Local energies for the five-state quantum Potts model on a star with three arms

The bonds ⟨ij⟩ are 1–2, 1–3, 1–4. Each site has one of five colours. A bond with equal colours has energy J, and each change of one site's colour has amplitude −h. Enclose the lowest eigenvalue E₀ for
  (a) J = −1; h = 2 on site 1 and 1 elsewhere
  (b) J = 2; h = 1

Bounds are rounded outwards (lower ones down, upper ones up). Percentages come from the rounded numbers as printed.

(a) No off-diagonal element is positive, so by Perron–Frobenius some ground state is nonnegative and has every symmetry. Up to the site permutations (2 3 4) and (2 3), and renaming the colours, the amplitudes (with their weights) are ψ₁ on AAAA (5), ψ₂ on AAAB (60), ψ₃ on AABB (60), ψ₄ on AABC (180), ψ₅ on ABBB (20), ψ₆ on ABBC (180), ψ₇ on ABCD (120). The weight w counts the configurations that share an amplitude. H is symmetric for the squared norm Σ wψ², and ⟨H⟩ = Σ wψ(Hψ)/Σ wψ². On the amplitudes, H acts as
  (Hψ)₁ = −3ψ₁ − 12ψ₂ − 8ψ₅
  (Hψ)₂ = −ψ₁ − 5ψ₂ − 4ψ₃ − 6ψ₄ − 6ψ₆
  (Hψ)₃ = −4ψ₂ − ψ₃ − 6ψ₄ − ψ₅ − 9ψ₆
  (Hψ)₄ = −2ψ₂ − 2ψ₃ − 9ψ₄ − 2ψ₆ − 6ψ₇
  (Hψ)₅ = −2ψ₁ − 3ψ₃ − 6ψ₅ − 9ψ₆
  (Hψ)₆ = −2ψ₂ − 3ψ₃ − 2ψ₄ − ψ₅ − 8ψ₆ − 4ψ₇
  (Hψ)₇ = −9ψ₄ − 6ψ₆ − 5ψ₇
The row sums are −23, −22, −21, −21, −20, −20, −20, so E₀ ≥ −23 (Gershgorin).

For any positive ψ, the lowest level is a weighted average of the entry-by-entry ratios Hψ/ψ, as the overlap of ψ with that nonnegative ground state shows. So the least ratio is a lower bound (Barta), while ⟨H⟩ is an upper bound. ψ = (6, 6, 5, 5, 5, 5, 5) gives Hψ = (−130, −116, −109, −107, −102, −102, −100), with ratios of about −21.67, −19.33, −21.8, −21.4, −20.4, −20.4, −20. The least gives E₀ ≥ −109/5 = −21.8, and ⟨H⟩ = (−3900 − 41760 − 32700 − 96300 − 10200 − 91800 − 60000)/(180 + 2160 + 1500 + 4500 + 500 + 4500 + 3000) ≤ −20.6034.

ψ = (15, 14, 13, 13, 12, 12, 12) gives Hψ = (−309, −287, −267, −267, −249, −249, −249), with ratios of about −20.6, −20.5, −20.54, −20.54, −20.75, −20.75, −20.75. The least gives E₀ ≥ −83/4 = −20.75, and ⟨H⟩ = (−23175 − 241080 − 208260 − 624780 − 59760 − 537840 − 358560)/(1125 + 11760 + 10140 + 30420 + 2880 + 25920 + 17280) ≤ −20.6325.

ψ = (90, 83, 77, 77, 73, 72, 72) gives Hψ = (−1850, −1707, −1592, −1589, −1497, −1488, −1485), with ratios of about −20.56, −20.57, −20.68, −20.64, −20.51, −20.67, −20.625. The least gives E₀ ≥ −1592/77 ≥ −20.6754, and ⟨H⟩ = (−832500 − 8500860 − 7355040 − 22023540 − 2185620 − 19284480 − 12830400)/(40500 + 413340 + 355740 + 1067220 + 106580 + 933120 + 622080) ≤ −20.6332.

Hence −20.6754 ≤ E₀ ≤ −20.6332, a gap of 0.24% of the trial energy's depth below the best unsymmetrized configuration (at −3). Numerically (uncertified) E₀ ≈ −20.6334, so the lower bound has over 99% of the slack.

(b) Now
  (Hψ)₁ = 6ψ₁ − 12ψ₂ − 4ψ₅
  (Hψ)₂ = −ψ₁ + ψ₂ − 3ψ₃ − 6ψ₄ − 3ψ₆
  (Hψ)₃ = −3ψ₂ + 2ψ₃ − 6ψ₄ − ψ₅ − 6ψ₆
  (Hψ)₄ = −2ψ₂ − 2ψ₃ − 4ψ₄ − 2ψ₆ − 4ψ₇
  (Hψ)₅ = −ψ₁ − 3ψ₃ − 3ψ₅ − 9ψ₆
  (Hψ)₆ = −ψ₂ − 2ψ₃ − 2ψ₄ − ψ₅ − 6ψ₆ − 4ψ₇
  (Hψ)₇ = −6ψ₄ − 6ψ₆ − 4ψ₇
The row sums are −10, −12, −14, −14, −16, −16, −16, so E₀ ≥ −16.

ψ = (4, 5, 5, 5, 6, 6, 6) gives Hψ = (−60, −62, −77, −76, −91, −91, −90), with ratios of about −15, −12.4, −15.4, −15.2, −15.17, −15.17, −15. The least gives E₀ ≥ −77/5 = −15.4, and ⟨H⟩ = (−1200 − 18600 − 23100 − 68400 − 10920 − 98280 − 64800)/(80 + 1500 + 1500 + 4500 + 720 + 6480 + 4320) = −2853/191 ≤ −14.9371.

ψ = (11, 13, 15, 15, 18, 18, 18) gives Hψ = (−162, −187, −225, −224, −272, −271, −270), with ratios of about −14.73, −14.38, −15, −14.93, −15.11, −15.06, −15. The least gives E₀ ≥ −136/9 ≥ −15.1112, and ⟨H⟩ = (−8910 − 145860 − 202500 − 604800 − 97920 − 878040 − 583200)/(605 + 10140 + 13500 + 40500 + 6480 + 58320 + 38880) ≤ −14.9694.

ψ = (48, 56, 67, 67, 82, 81, 81) gives Hψ = (−712, −838, −1004, −1000, −1224, −1216, −1212), with ratios of about −14.83, −14.96, −14.99, −14.93, −14.93, −15.01, −14.96. The least gives E₀ ≥ −1216/81 ≥ −15.0124, and ⟨H⟩ = (−170880 − 2815680 − 4036080 − 12060000 − 2007360 − 17729280 − 11780640)/(11520 + 188160 + 269340 + 808020 + 134480 + 1180980 + 787320) ≤ −14.9711.

Hence −15.0124 ≤ E₀ ≤ −14.9711, a gap of 0.28% of the trial energy's depth below the best unsymmetrized configuration (at 0). Numerically E₀ ≈ −14.9713, so the lower bound has over 99% of the slack.